Exactly solvable pieces for the SU(4) Heisenberg model on the bilayer honeycomb lattice, J = (1, 1)

SU(4) spins, each with four colours, sit on the infinite bilayer honeycomb lattice. Its 2D cell has four sites (A1 to A4), and A2(−1,0) is A2 shifted by (−1,0) cells. Each cell's eight bonds form two symmetry classes:
class 1, J₁ = 1: A1–A2, A1–A2(−1,0), A1–A2(0,−1), A3–A4, A3–A4(1,0), A3–A4(0,1) (in a layer, making separate nets)
class 2, J₂ = 1: A1–A4, A2–A3 (rungs, making dimers)
H = Σ J Pᵢⱼ counts each bond once, and Pᵢⱼ swaps two sites' colours. Bound the ground-state energy per site, e.

Decimal bounds are rounded outwards (lower ones down, upper ones up). Gaps and percentages come from the printed numbers.

Let pₖ be the mean of ⟨P⟩ over class k. The classes have 3/2 and 1/2 bonds per site, so e = (3/2)p₁ + (1/2)p₂. An operator inequality on a small piece, averaged over its symmetry copies, constrains p₁ and p₂ in any state. Minimizing e under such constraints gives a lower bound. A piece's sites are numbered as listed. The sum C of all swaps within a set equals Σ (column − row) over the boxes of its Young diagram, which has at most four rows, and subsets' diagrams combine by the Littlewood–Richardson rule. Diagrams are given by row lengths, in the order of the C terms.

Single bonds allow −1 ≤ p₁, p₂ ≤ 1, so e ≥ −2, with the optimum p = (−1, −1).

Stars.
(a) On the four-arm star {A1, A2, A4, A2(−1,0), A2(0,−1)}, P₁₂+P₁₃+P₁₄+P₁₅ = C(1…5) − C(2…5) has minimum −3, at [2,1³] [2,1,1] (C = −5, −2), and next −2, for example at [2,2,1] [2,2] (C = −2, 0). Its bonds 1–2, 1–4, 1–5 (class 1) and 1–3 (class 2) give 3p₁ + p₂ ≥ −3, which the last optimum's −4 violates.
By (a), e = (1/2)(3p₁ + p₂) ≥ −3/2, now at p = (−2/3, −1).

Complete multipartite pieces gain nothing, as p = (−2/3, −1) still satisfies the one inequality kept for these pieces: 2p₁ + 2p₂ ≥ −4, from equal weights on the square {A1, A3, A2, A4} (opposite corners first).

Trial states give upper bounds.
A group of n sites, antisymmetrized in n colours, has P = −1 inside. Between groups of n and m sites with s colours in common, ⟨P⟩ = s/(nm).
Colour {A1, A1(−1,0), A2(−1,0)} with 1,2,3, {A2, A1(1,0), A2(1,0)} with 1,3,4, {A3, A4(0,1), A3(−1,1)} with 2,3,4 and {A4, A3(−1,0), A4(−1,1)} with 1,2,4, and repeat by (1,1) and (1,−2). Then p₁ = (8 × (−1) + 10 × 2/9)/18 = −26/81 and p₂ = 2/9, so e ≤ −10/27 < −0.3703.
Colour {A1, A4, A2(0,−1), A3(0,−1)} with 1,2,3,4, and repeat in every cell. Then p₁ = (2 × (−1) + 4 × 1/4)/6 = −1/6 and p₂ = −1, so e ≤ −3/4 = −0.75.
Random colours have e = 1/2, and the second state gains 5/4 on that.

Each row keeps the pieces above it, except in the last column. Gaps run from the exact fractions above to the −3/4 of the second state, relative to that gain.
pieces added | inequalities kept for these pieces (the strongest for each left side) | e ≥ | gap | e ≥ from these and single bonds
single bonds | 4 | −2.0000 | 100% | −2.0000
stars | 4 | −1.5000 | 60% | −1.5000
complete multipartite pieces | 1 | −1.5000 | 60% | −2.0000
Of the inequalities kept in all rows together, three aren't printed above, as no bound in the table needs them.

So −1.5000 ≤ e ≤ −0.7500. With e ≤ −3/4, single bonds and the lettered inequalities force p₁ ≤ −0.166. Separable pairs have p₁ ≥ 0, so there are entangled bonds in class 1.

Varying J₂ alone needs no new inequality. The bound is then a broken line:
J₂ | optimal p | e ≥
0 to 1 | (−1, 0) | −3/2
1 to 2 | (−2/3, −1) | −1 − (1/2)J₂